Three qubits on a triangle with YY coupling, and one mode with transverse coupling

With Pauli matrices X, Y, Z and an untruncated oscillator a, in units of a's quantum,
H = 0.5(Z₁ + Z₂) + Z₃ + Y₁Y₂ + Y₁Y₃ + Y₂Y₃ + a†a + 0.5(X₁ + X₂ + X₃)(a + a†).
Bound the ground energy E from below, by sums of squares and by constraints on the ground state's moments.

Bounds are rounded outwards (lower ones down, upper ones up). Gaps and percentages come from the printed numbers, unless stated otherwise.

H is real and commutes with Z₁Z₂Z₃(−1)^(a†a) and the relabelling (2 → 1, 1 → 2). A Ritz state with up to 16 quanta gives E ≤ −3.24610, which is S ≈ 0.662 below the uncoupled level at −2.584. Dropping the square A†A with A = 0.5(X₁ + X₂ + X₃) + a leaves −0.75 + 0.5(Z₁ + Z₂) + Z₃ − 0.5(X₁X₂ + X₁X₃ + X₂X₃) + Y₁Y₂ + Y₁Y₃ + Y₂Y₃, so E ≥ −4.1114, a gap of 1.3 S.

Any other squares A†A may be dropped too, if what remains acts on the qubits alone. Letting A combine a, a† and qubit operators of the same symmetry gives −3.3802, closing 85% of that gap. Further terms in A, the best pair first, with the runners-up in brackets:
Z₁Z₂Z₃a and Z₁Z₂Z₃a†: −3.3012, 94% closed (in their place, the pair with X₁X₂a would reach about −3.3068 and that with Y₁Y₂Z₃a −3.3073).
X₁X₂a and X₁X₂a†: −3.2844, 96% closed (in their place, the pair with Y₁Y₂Z₃a would reach about −3.2844 and that with Z₃a −3.2926).
(Y₁Z₂Y₃a + Z₁Y₂Y₃a) and (Y₁Z₂Y₃a† + Z₁Y₂Y₃a†): −3.2678, 97% closed (in their place, the pair with (X₁X₃a + X₂X₃a) would reach about −3.2685 and that with Z₃a −3.2791).
(i(Y₁Z₂X₃a + Z₁Y₂X₃a)) and (i(Y₁Z₂X₃a† + Z₁Y₂X₃a†)): −3.2627, 98% closed (in their place, the pair with Y₁Y₂a would reach about −3.2640 and that with (X₁X₃a + X₂X₃a) −3.2649).

Pruned and rounded, such a certificate is H = R + Σ Qᵢⱼvᵢ†vⱼ, with Q positive semidefinite and given by its lower triangle:
v = (X₁ + X₂, X₃, iY₃, i(Y₁Z₂ + Z₁Y₂), i(Y₁Z₃ + Y₂Z₃), iX₁X₂Y₃, Y₁Y₂X₃, a, a†),
Q = [0.273; 0.183, 0.534; −0.047, −0.213, 0.097; 0.056, 0.093, −0.027, 0.026; 0.146, 0.291, −0.098, 0.066, 0.189; −0.101, −0.164, 0.047, −0.044, −0.118, 0.08; −0.015, 0.105, −0.034, 0.024, 0.068, −0.043, 0.06; 0.436, 0.245, −0.084, 0.059, 0.165, −0.104, −0.092, 0.823; 0.064, 0.255, −0.084, 0.059, 0.165, −0.104, 0.092, 0, 0.177].
Expanding reproduces H's terms with oscillators, here up to adjoints and relabelling:
X₁a: 0.436 + 0.064 = 0.5
X₃a: 0.245 + 0.255 = 0.5
a†a: 0.823 + 0.177 = 1
iY₃a: 0.084 − 0.084 = 0
iY₁Z₂a: −0.059 + 0.059 = 0
iY₁Z₃a: −0.165 + 0.165 = 0
iX₁X₂Y₃a: 0.104 − 0.104 = 0
Y₁Y₂X₃a: −0.092 + 0.092 = 0
What remains is R = −1.924 + 0.5(Z₁ + Z₂) + 0.574Z₃ − 0.692X₁X₂ + 0.188Y₁Y₂ + 0.224Z₁Z₂ − 0.318(X₁X₃ + X₂X₃) + 0.282(Y₁Y₃ + Y₂Y₃) + 0.16(Z₁Z₃ + Z₂Z₃) − 0.328X₁X₂Z₃ − 0.236(X₁Z₂X₃ + Z₁X₂X₃) − 0.068Y₁Y₂Z₃ + 0.142(Y₁Z₂Y₃ + Z₁Y₂Y₃) + 0.086Z₁Z₂Z₃, whose lowest eigenvalue gives E ≥ −3.429. This short version closes 79% of the first gap.

Allowing every A that is linear in the oscillator is the same as minimizing ⟨H⟩ over moments of degree 2 with all ⟨A†A⟩ ≥ 0, and gives −3.2618. An eigenstate also has ⟨[H, O]⟩ = 0, which that optimum violates. Of the most violated cases, these four gain most, with shares from unrounded bounds:
[H, X₁Z₂a] = −0.5Z₂ − 0.5iX₁Y₂ − 0.5X₁Z₂X₃ − X₁Z₂a + iY₁Z₂a + 2i(X₁X₂Y₃a − Z₁Z₂Y₃a) − i(X₁Y₂a² + X₁Y₂a†a) has the mean −0.18. Imposed alone, it closes 40% of what is left.
[H, X₁Z₃a] = −0.5Z₃ − 0.5iX₁Y₃ − 0.5X₁X₂Z₃ − X₁Z₃a + iY₁Z₃a + 2i(X₁Y₂X₃a − Z₁Y₂Z₃a) − i(X₁Y₃a² + X₁Y₃a†a) has the mean −0.17. Imposed alone, it closes 34% of what is left.
[H, X₁Z₂Z₃a] = −0.5Z₂Z₃ − 0.5i(X₁Y₂Z₃ + X₁Z₂Y₃) − X₁Z₂Z₃a + iY₁Z₂Z₃a − i(X₁Y₂Z₃a² + X₁Y₂Z₃a†a + X₁Z₂Y₃a² + X₁Z₂Y₃a†a) has the mean 0.17. Imposed alone, it closes 33% of what is left.
[H, X₁X₃a²] = −X₁a − X₃a − X₁X₂X₃a − 2X₁X₃a² + 2iX₁Y₃a² + iY₁X₃a² − 2i(X₁Y₂Z₃a² + Z₁Y₂X₃a²) has the mean 0.48. Imposed alone, it closes 24% of what is left.
A ground state has ⟨O†[H, O]⟩ ≥ 0 as well, since O cannot lower its energy. One case limits the fourth moment:
O = a²: ⟨X₁a†²a + X₂a†²a + X₃a†²a + 2a†²a²⟩ ≤ 0.

In the table O runs over the products whose commutator fits the degree, and ⟨Oᵢ†[H, Oⱼ]⟩ is a positive matrix. A row keeps the bound from a subset of its constraints if that came out higher.
constraints | moments | lower bound | gap/S | time
degree 2: squares | 67 | −3.2618 | 0.024 | 20 ms
and [H, O] | 67 | −3.24672 | 9.4e-4 | 20 ms
and O†[H, O] | 67 | −3.24672* | 9.4e-4 | 0.1 s
degree 4: squares alone | 161 | −3.2618 | 0.024 | 90 ms
and O†[H, O] for O = a² | 161 | −3.2508 | 0.0071 | 0.1 s
and [H, O] | 161 | −3.24627 | 2.6e-4 | 90 ms
and O†[H, O] | 161 | −3.24627* | 2.6e-4 | 2 s
*Proved, but the solver was too inaccurate to tell whether these constraints give more.
Squares of degree 4 alone gain nothing, as their quartic terms cannot cancel. The solver's residuals are bounded with the ground state's ‖aᵏψ‖ ≤ 1.5ᵏ, which follows from taking those powers for O. Maximizing ⟨H⟩ under the last row's constraints gives E ≤ −3.24564 with no trial state.

With ⟨H⟩ held below the Ritz bound, the sixth row encloses these moments of the equal mixture of ground states:
moment | first row's optimum (uncertified) | proved
⟨Z₁⟩ | −0.458 | [−0.479, −0.475]
⟨Z₃⟩ | −0.657 | [−0.675, −0.672]
⟨Y₁Y₂⟩ | −0.292 | [−0.287, −0.285]
⟨Y₁Y₃⟩ | −0.202 | [−0.2017, −0.2015]
⟨X₁a⟩ | −0.908 | [−0.847, −0.840]
⟨X₃a⟩ | −0.771 | [−0.723, −0.716]
⟨a²⟩ | 1.293 | [1.198, 1.208]
⟨a†a⟩ | 1.135 | [0.99, 1.01]